²⁶Al in the d5/2–s1/2 shell model with pairing and quadrupole forces, spin 2

²⁶Al is modelled as five protons and five neutrons outside an inert ¹⁶O core, in the finite basis of the orbits 0d5/2 and 1s1/2 at ε = 0 and 0.9 MeV. They interact only through isovector pairing of time-reversed states, with G = 0.5 MeV (so that a J = 0 pair in one orbit gains (j + ½)G), and the force −0.4 MeV·(r₁r₂/b²)² P₂(cos θ₁₂) between distinct nucleons, for oscillator orbitals of length b. Bound E, the lowest of the 66 levels with spin I = 2.

Bounds are rounded outwards (lower ones down, upper ones up). Gaps come from the printed numbers, and each set of other percentages is rounded to sum to 100%.

Diagonal elements of the interaction V, in MeV:
d5/2–d5/2, J = 0…5: −2.62, −0.74, −0.11, 0.46, 0.56, −0.40
d5/2–s1/2, J = 2, 3: 0.16, −0.80 (T = 0) and −0.16, 0.80 (T = 1)
s1/2–s1/2, J = 0, 1: −0.50, 0
Between J = 0 pairs in d5/2, s1/2, V ≈ [−2.62, −2.25; −2.25, −0.50].

Average over all determinants of protons (d5/2)⁵, neutrons (d5/2)⁵. Pair counts times means of the unrounded V, isospin 0 then 1, are (175/12)·(−0.160) + (365/12)·0.124 for d5/2–d5/2. With Σε = 0, this centroid, taken without regard to spin, is 1.44.

H is the sum over 45 pairs of V + (ε₁ + ε₂)/9, whose lowest eigenvalues, with their (J, T), are at least −3.993 (0, 1), −1.430 (3, 0), −1.324 (1, 0) and −0.890 (2, 1). So E ≥ 45·(−3.993) ≥ −179.69. By Yang's bound one pair state holds at most 10·8/(2·16) = 5/2 pairs, so filling the multiplets gives E ≥ (15/2)·(−3.993) + (35/2)·(−1.430) + (15/2)·(−1.324) + (25/2)·(−0.890) ≥ −76.03.

Minimizing ⟨H⟩ over two-body density matrices that obey necessary conditions gives a lower bound. Coupled to good angular momentum, the matrix has 16 entries, with ⟨I²⟩ = 6 (which fixes the spin only on average). D, Q and G require ⟨O†O⟩ ≥ 0 for O = aa, a†a† and a†a, and T1 and T2 require ⟨O†O + OO†⟩ ≥ 0 for a†a†a† and a†a†a, in blocks labelled by the rank and isospin of O. Where a row's optimum clearly violates a block not yet imposed, one is named.
conditions | blocks, largest size | E ≥ | gap | violated eigenvalue | time
D | 8, 2 | −111.29 | 1745% | G(1, 0): −5.8 | 20 ms
DQ | 16, 2 | −35.68 | 508% | G(1, 0): −2.0 | 30 ms
DG | 20, 3 | −14.57 | 162% | Q(3, 0): −0.20 | 30 ms
DQG | 28, 3 | −12.73 | 132% | T2(3/2, 1/2): −0.14 | 40 ms
+T1 | 40, 6 | −11.88 | 118% | T2(3/2, 1/2): −0.11 | 60 ms
+T2 | 55, 18 | −9.16 | 73% | – | 0.1 s
From above, diagonalization (324 states, 40 ms) gives −4.67. So −9.16 ≤ E ≤ −4.67 MeV, with the lower bound from the +T2 row, whose own certificate isn't printed. Gaps to that upper bound are shares of 6.11 MeV, the trial state's gain below the centroid.

In the trial state, the DQG certificate's squares make up its gap of 8.06 MeV (G 86%, Q 14%). Of its 12 G blocks, these matter most. Listed, from unrounded values, are the lowest eigenvalue at the DQ optimum, the MeV lost if the block is dropped, its squares' value in the trial state, and the main transitions in its leading square.
block | eigenvalue | loss | value | transitions
(0, 1) | −0.24 | 5.3 | 2.06 | 74% d5/2→d5/2, 26% s1/2→s1/2
(1, 0) | −2.00 | 2.2 | 0.91 | 56% s1/2→s1/2, 44% d5/2→d5/2
(3, 0) | −1.02 | 2.1 | 1.57 | 52% s1/2→d5/2, 29% d5/2→s1/2, 19% d5/2→d5/2
(1, 1) | −0.54 | 0.32 | 0.82 | 65% d5/2→d5/2, 35% s1/2→s1/2
(2, 0) | −1.02 | 0.23 | 0.35 | 60% s1/2→d5/2, 40% d5/2→s1/2
(3, 1) | −0.07 | 0.080 | 1.16 | 43% s1/2→d5/2, 36% d5/2→d5/2, 21% d5/2→s1/2

The orbits' occupations (uncertified), and the number of pairs in the fullest J = 0 isotriplet:
optimum | d5/2 | s1/2 | pairs
DQ | 8.00 | 2.00 | 10.46
DQG | 8.03 | 1.97 | 3.67
+T1 | 8.15 | 1.85 | 3.67
+T2 | 8.65 | 1.35 | 3.10
diagonalization | 7.91 | 2.09 | 2.29

The lowest level of each of these spins, with the same H, has these two lower bounds and upper bound:
I | DQG | +T2 | E ≤
0 | −13.22 | −9.59 | −7.03
1 | −13.07 | −9.68 | −4.11
2 | −12.73 | −9.16 | −4.67
3 | −12.18 | −8.31 | −3.90
4 | −11.43 | −7.13 | −2.90
5 | −10.44 | −5.62 | −3.41
6 | −8.92 | −3.69 | −0.63
These figures can't order I = 1, 2, 3 or 4 against I = 0. Above the I = 0 level, I = 5 lies at 1.41 to 6.18 and I = 6 lies at 3.34 to 8.96 MeV. A mixture of the I = 0 and 5 trial states has the same ⟨I²⟩ as I = 2 and an energy of at most −6.30, so no further positivity condition could lift that spin's bound above that energy.